Closed walks for free fermions on a graph of six sites and six bonds

Each site has one fermion mode, and the number of particles is free. Enclose the lowest eigenvalue E₀ of
  (a) H = (−c₁†c₂ − c₁†c₃ − c₂†c₄ − c₃†c₅ − c₄†c₅ − c₄†c₆ + h.c.)
  (b) H = (−2c₁†c₂ + c₁†c₃ + c₂†c₄ − 2c₃†c₅ + c₄†c₅ − c₄†c₆ + h.c.)
  (c) H = (−c₁†c₂ + c₁†c₃ + c₂†c₄ − c₃†c₅ + c₄†c₅ − 2c₄†c₆ + h.c.) − c₁†c₁ + c₂†c₂ − c₃†c₃ + c₄†c₄ + c₅†c₅ + c₆†c₆

Bounds, including intermediate ones, are rounded outwards (lower ones down, upper ones up). Percentages come from the rounded numbers as printed.

(a) Let T be the one-particle matrix. Filling its negative levels gives E₀ = (tr T − S)/2, with S = tr |T|. S is bounded through the traces of powers of T, which are sums over closed walks. Here tr T = 0. Applied to each site's unit vector, T, T² and T³ give
  site 1 (and 3, in another order): (0, −1, −1, 0, 0, 0), (2, 0, 0, 1, 1, 0), (0, −3, −3, −1, −1, −1)
  site 2 (and 5): (−1, 0, 0, −1, 0, 0), (0, 2, 1, 0, 1, 1), (−3, 0, −1, −4, −1, 0)
  site 4: (0, −1, 0, 0, −1, −1), (1, 0, 1, 3, 0, 0), (−1, −4, −1, 0, −4, −3)
  site 6: (0, 0, 0, −1, 0, 0), (0, 1, 0, 0, 1, 1), (−1, 0, −1, −3, 0, 0)
Their squared norms add up to tr T² = 2·2 + 2·2 + 3 + 1 = 12, tr T⁴ = 2·6 + 2·7 + 11 + 3 = 40 and tr T⁶ = 2·21 + 2·27 + 43 + 11 = 150. By Hölder's inequality, √((tr T²)³/tr T⁴) ≤ S ≤ √(n tr T²) for n sites. That is √(12³/40) ≤ S ≤ √(6·12), or 6.5726 ≤ S ≤ 8.4853.

By the rows' sums of absolute values, every level has a size x between 0 and 3. Sum over the levels a polynomial that is nonnegative there, and whose only odd power is x:
  (2x − 3)²(3 − x)(x + 6) = −4x⁴ + 99x² − 243x + 162, so S ≤ (−4·40 + 99·12 + 162·6)/243 = 2000/243 ≤ 8.2305
  (x² − 3x + 2)²(x² + 6x + 11) = x⁶ − 12x⁴ + 75x² − 108x + 44, so S ≤ (150 − 12·40 + 75·12 + 44·6)/108 = 139/18 ≤ 7.7223
  x(x − 2)²(3 − x)(7x² + 49x + 100) = −7x⁶ + 131x⁴ − 1012x² + 1200x, so S ≥ (7·150 − 131·40 + 1012·12)/1200 = 3977/600 ≥ 6.6283
Finally, E₀ = −S/2.

Hence −3.8612 ≤ E₀ ≤ −3.3141, a gap of 17% of the upper bound's depth below the spectrum's mean (at 0). Numerically (uncertified) E₀ ≈ −3.7329, so the upper bound has 77% of the slack.

(b) Here tr T = 0. Applied to each site's unit vector, T, T² and T³ give
  site 1 (and 3): (0, −2, 1, 0, 0, 0), (5, 0, 0, −2, −2, 0), (0, −12, 9, −2, −2, 2)
  site 2 (and 5): (−2, 0, 0, 1, 0, 0), (0, 5, −2, 0, 1, −1), (−12, 0, −2, 7, 4, 0)
  site 4: (0, 1, 0, 0, 1, −1), (−2, 0, −2, 3, 0, 0), (−2, 7, −2, 0, 7, −3)
  site 6: (0, 0, 0, −1, 0, 0), (0, −1, 0, 0, −1, 1), (2, 0, 2, −3, 0, 0)
So tr T² = 2·5 + 2·5 + 3 + 1 = 24, tr T⁴ = 2·33 + 2·31 + 17 + 3 = 148 and tr T⁶ = 2·237 + 2·213 + 115 + 17 = 1032. By Hölder's inequality, √(24³/148) ≤ S ≤ √(6·24), or 9.6646 ≤ S ≤ 12.

Now x ≤ 3:
  (2x − 3)²(3 − x)(x + 6) = −4x⁴ + 99x² − 243x + 162, so S ≤ (−4·148 + 99·24 + 162·6)/243 = 2756/243 ≤ 11.3416
  (x² − 4x + 3)²(x² + 8x + 19) = x⁶ − 23x⁴ + 235x² − 384x + 171, so S ≤ (1032 − 23·148 + 235·24 + 171·6)/384 = 2147/192 ≤ 11.1823
  x(x − 2)²(3 − x)(7x² + 49x + 100) = −7x⁶ + 131x⁴ − 1012x² + 1200x, so S ≥ (7·1032 − 131·148 + 1012·24)/1200 = 3031/300 ≥ 10.1033
Finally, E₀ = −S/2.

Hence −5.5912 ≤ E₀ ≤ −5.0516, a gap of 11% of the upper bound's depth below the spectrum's mean (at 0). Numerically E₀ ≈ −5.4567, so the upper bound has 75% of the slack.

(c) Here tr T = 2. Applied to each site's unit vector, T, T² and T³ give
  site 1 (and 3): (−1, −1, 1, 0, 0, 0), (3, 0, −2, −1, −1, 0), (−5, −4, 6, −2, 0, 2)
  site 2 (and 5): (−1, 1, 0, 1, 0, 0), (0, 3, −1, 2, 1, −2), (−4, 5, 0, 10, 4, −6)
  site 4: (0, 1, 0, 1, 1, −2), (−1, 2, −1, 7, 2, −4), (−2, 10, −2, 19, 10, −18)
  site 6: (0, 0, 0, −2, 0, 1), (0, −2, 0, −4, −2, 5), (2, −6, 2, −18, −6, 13)
So tr T² = 2·3 + 2·3 + 7 + 5 = 24, tr T⁴ = 2·15 + 2·19 + 75 + 49 = 192 and tr T⁶ = 2·85 + 2·193 + 893 + 573 = 2022. By Hölder's inequality, √(24³/192) ≤ S ≤ √(6·24), or 8.4852 ≤ S ≤ 12.

Now x ≤ 5:
  (x − 2)²(5 − x)(x + 9) = −x⁴ + 57x² − 196x + 180, so S ≤ (−192 + 57·24 + 180·6)/196 = 564/49 ≤ 11.5103
  (x² − 5x + 5)²(x² + 10x + 30) = x⁶ − 35x⁴ + 575x² − 1250x + 750, so S ≤ (2022 − 35·192 + 575·24 + 750·6)/1250 = 10.8816
  x(2x − 5)²(5 − x)(8x² + 80x + 225) = −32x⁶ + 1300x⁴ − 18125x² + 28125x, so S ≥ (32·2022 − 1300·192 + 18125·24)/28125 ≥ 8.8925
Finally, E₀ = (2 − S)/2.

Hence −4.4408 ≤ E₀ ≤ −3.4462, a gap of 22% of the upper bound's depth below the spectrum's mean (at 1). Numerically E₀ ≈ −4.2556, so the upper bound has 81% of the slack.